Cluster expansion of a lattice gas on the triangular bilayer: how to share the energy among clusters

The infinite triangular bilayer consists of the integer points (x, y, z) with z = 0 or 1, with metric R² = x² + xy + y² + z². Each site has an occupation n = 0 or 1, and H = Σ V nᵢnⱼ + Σ W nᵢnⱼnₖ − Σ μ nᵢ, counting each pair once, with couplings labelled by symmetry class. W acts on every image of the equilateral triangle (0,0,0), (1,0,0), (0,1,0) (2 per site).

class | R² | example | pairs per site
1 | 1 | (0,0,0) to (1,0,0), Δz = 0 | 3
1′ | 1 | (0,0,0) to (0,0,1), Δz = ±1 | 1/2
3 | 3 | (0,0,0) to (1,1,0) | 3

Bound the ground-state energy per site, E₀, for (V₁, V₁′, V₃, W, μ) = (5, 1, 2, −1, 26), (4, 1, 3, 1, 33) and (3, 3, −1, −1, 4).

With spatial averages θ = ⟨n⟩, P = ⟨nᵢnⱼ⟩ and T = ⟨nᵢnⱼnₖ⟩, the energy per site is E = 3V₁P₁ + (1/2)V₁′P₁′ + 3V₃P₃ + 2WT − μθ. If a cluster's energy ε averages to E over its symmetry images, then E₀ ≥ min ε. Equal shares divide each coefficient by the number of such terms in the cluster. Optimized shares, from a linear program, move weight between terms that are congruent under the lattice's symmetries. Consistent marginals also allow differences of congruent products that are not in H, which average to zero too. Every bound is checked exactly on all states. The clusters need not be nested, and a site's letter also stands for its value.

sites | cluster | terms in θ, P₁, P₁′, P₃, T | states up to symmetry
6 | a (0,0,0), b (1,0,0), c (0,1,0), d (1,1,0), e (1,0,1), f (0,1,1) | 6, 6, 2, 1, 2 | 30
8 | a (0,0,0), b (1,0,0), c (0,1,0), d (1,1,0), e (0,0,1), f (1,0,1), g (0,1,1), k (1,1,1) | 8, 10, 4, 2, 4 | 58
10 | a (0,0,0), b (1,0,0), c (2,0,0), d (0,1,0), e (1,1,0), f (0,0,1), g (1,0,1), k (2,0,1), l (0,1,1), m (1,1,1) | 10, 14, 5, 4, 6 | 288
14 | a (1,0,0), b (2,0,0), c (0,1,0), d (1,1,0), e (2,1,0), f (0,2,0), g (1,2,0), k (1,0,1), l (2,0,1), m (0,1,1), o (1,1,1), p (2,1,1), r (0,2,1), s (1,2,1) | 14, 24, 7, 12, 12 | 904

The 6-site cluster can be checked by hand. The table below lists its states up to symmetry, with their sums of the terms in θ, P₁, P₁′, P₃, T, and their energies.
For (5, 1, 2, −1, 26), equal shares for (θ, P₁, P₁′, P₃, T) are (−13/3, 5/2, 1/4, 6, −1), which gives ε₁ ≥ −73/6. Adding (13/3)(e + f) − (65/21)(a + d) − (26/21)(b + c) − (7/2)ef + (9/14)(ab + ac + bd + cd) + (13/14)bc − (1/2)(ae + af + de + df) + (bf + ce) + (aef + def) − (1/2)(abf + ace + bdf + cde) + (1/4)(abe + acf + bde + cdf) − (1/2)(bce + bcf), which averages to 0, gives ε₁′ ≥ −69/7.
For (4, 1, 3, 1, 33), equal shares are (−11/2, 2, 1/4, 9, 1), which gives ε₂ ≥ −18. Adding (50/9)(e + f) − (11/2)(a + d) − (1/18)(b + c) − (55/18)ef + (5/6)(ab + ac + bd + cd) − (5/18)bc − (7/18)(ae + af + de + df) + (7/9)(bf + ce) + (8/9)(aef + def) − (4/9)(abf + ace + bdf + cde) + (1/6)(bef + cef) + (1/12)(abe + acf + bde + cdf) − (1/3)(bce + bcf), which averages to 0, gives ε₂′ ≥ −247/18.
For (3, 3, −1, −1, 4), equal shares are (−2/3, 3/2, 3/4, −3, −1), which gives ε₃ ≥ −5. Adding (2/3)(e + f) + (a + d) − (5/3)(b + c) − (5/6)ef + (5/6)bc, which averages to 0, gives ε₃′ ≥ −7/3.

abcdef | sums of its terms | 12ε₁ | 28ε₁′ | 4ε₂ | 36ε₂′ | 12ε₃ | 12ε₃′
000000 | 0, 0, 0, 0, 0 | 0 | 0 | 0 | 0 | 0 | 0
000001 | 1, 0, 0, 0, 0 | −52 | 0 | −22 | 2 | −8 | 0
000011 | 2, 1, 0, 0, 0 | −74 | −28 | −36 | −34 | 2 | 8
000100 | 1, 0, 0, 0, 0 | −52 | −208 | −22 | −396 | −8 | 4
000101 | 2, 0, 0, 0, 0 | −104 | −222 | −44 | −408 | −16 | 4
000111 | 3, 1, 0, 0, 0 | −126 | −236 | −58 | −426 | −6 | 12
001000 | 1, 0, 0, 0, 0 | −52 | −156 | −22 | −200 | −8 | −28
001001 | 2, 0, 1, 0, 0 | −101 | −149 | −43 | −189 | −7 | −19
001010 | 2, 0, 0, 0, 0 | −104 | −128 | −44 | −170 | −16 | −28
001011 | 3, 1, 1, 0, 0 | −123 | −149 | −57 | −191 | 3 | −11
001100 | 2, 1, 0, 0, 0 | −74 | −276 | −36 | −494 | 2 | −6
001101 | 3, 1, 1, 0, 0 | −123 | −276 | −57 | −494 | 3 | 3
001110 | 3, 1, 0, 0, 0 | −126 | −276 | −58 | −494 | −6 | −6
001111 | 4, 2, 1, 0, 0 | −145 | −276 | −71 | −494 | 13 | 11
011000 | 2, 1, 0, 0, 0 | −74 | −216 | −36 | −338 | 2 | −28
011001 | 3, 1, 1, 0, 0 | −123 | −195 | −57 | −311 | 3 | −19
011011 | 4, 2, 2, 0, 0 | −142 | −202 | −70 | −310 | 22 | −2
011100 | 3, 3, 0, 0, 1 | −78 | −276 | −38 | −494 | 18 | 0
011101 | 4, 3, 1, 0, 1 | −127 | −276 | −59 | −494 | 19 | 9
011111 | 5, 4, 2, 0, 1 | −146 | −276 | −72 | −488 | 38 | 26
100100 | 2, 0, 0, 1, 0 | −32 | −248 | −8 | −468 | −52 | −28
100101 | 3, 0, 0, 1, 0 | −84 | −276 | −30 | −494 | −60 | −28
100111 | 4, 1, 0, 1, 0 | −106 | −276 | −44 | −494 | −50 | −20
101100 | 3, 2, 0, 1, 0 | −24 | −228 | −14 | −464 | −24 | −20
101101 | 4, 2, 1, 1, 0 | −73 | −235 | −35 | −475 | −23 | −11
101110 | 4, 2, 0, 1, 0 | −76 | −256 | −36 | −494 | −32 | −20
101111 | 5, 3, 1, 1, 0 | −95 | −235 | −49 | −473 | −13 | −3
111100 | 4, 5, 0, 1, 2 | −10 | −168 | −4 | −326 | −2 | −8
111101 | 5, 5, 1, 1, 2 | −59 | −189 | −25 | −353 | −1 | 1
111111 | 6, 6, 2, 1, 2 | −78 | −182 | −38 | −342 | 18 | 18

For (5, 1, 2, −1, 26), take particles only where y + z ≡ 0 mod 2 (4-site cell). Its moments (θ, P₁, P₁′, P₃, T) are (1/2, 1/6, 0, 1/6, 0), so E₀ ≤ −19/2. The table gives a lowest state of each cluster under equal shares, and its lower bounds. Gaps, in brackets, are relative to the ordering energy (a uniformly random configuration’s energy minus this one’s), −63/8 + 19/2 = 13/8. An entry “same” repeats the bound to its left.

sites | lowest state | equal | optimized | marginals
6 | 011111 | −73/6 (164%) | −139/14 (26%) | −69/7 (22%)
8 | 01111110 | −45/4 (108%) | −139/14 (26%) | −69/7 (22%)
10 | 1110011100 | −771/70 (93%) | −139/14 (26%) | −69/7 (22%)
14 | 01101101010101 | −143/14 (44%) | −19/2 | same

So E₀ = −19/2. On 6 sites equal shares pick 011111, which, averaged over the cluster's symmetries, gives ⟨a⟩ = 1/2 but ⟨e⟩ = 1, although these are congruent. On 6 sites optimized shares still allow 001110 (4/7), 011100 (1/7), 011111 (1/7) and 100111 (1/7), which give ⟨bf⟩ = 3/7 but ⟨ae⟩ = 5/14.

For (4, 1, 3, 1, 33), take vacancies only at (0,0,0), (0,1,1), with periods (2,0,0), (0,2,0) (8-site cell). Its moments are (3/4, 1/2, 1/2, 1/2, 1/4), so E₀ ≤ −27/2. Gaps, in brackets, are relative to the ordering energy, −87/8 + 27/2 = 21/8.

sites | lowest state | equal | optimized | marginals
6 | 011111 | −18 (171%) | −193/14 (11%) | −247/18 (8.5%)
8 | 01111110 | −163/10 (107%) | −193/14 (11%) | −247/18 (8.5%)
10 | 1110011100 | −225/14 (98%) | −193/14 (11%) | −247/18 (8.5%)
14 | 01101101011101 | −577/42 (9.1%) | −27/2 | same

So E₀ = −27/2.

For (3, 3, −1, −1, 4), take particles only where x − y + z ≡ 0 mod 3 (6-site cell). Its moments are (1/3, 0, 0, 1/3, 0), so E₀ ≤ −7/3. Gaps, in brackets, are relative to the ordering energy, −3/8 + 7/3 = 47/24. Consistent marginals gain nothing over optimized shares on these clusters.

sites | lowest state | equal | optimized
6 | 100101 | −5 (136%) | −7/3
8 | 10011001 | −17/4 (98%) | −7/3
10 | 0011010001 | −31/10 (39%) | −7/3
14 | 01100011000110 | −45/14 (45%) | −7/3

So E₀ = −7/3. On 6 sites equal shares pick 100101, which gives ⟨b⟩ = 0 but ⟨e⟩ = 1/2.

The linear programs for the two largest clusters took 0.1 s on 10 sites and 0.4 s on 14 sites.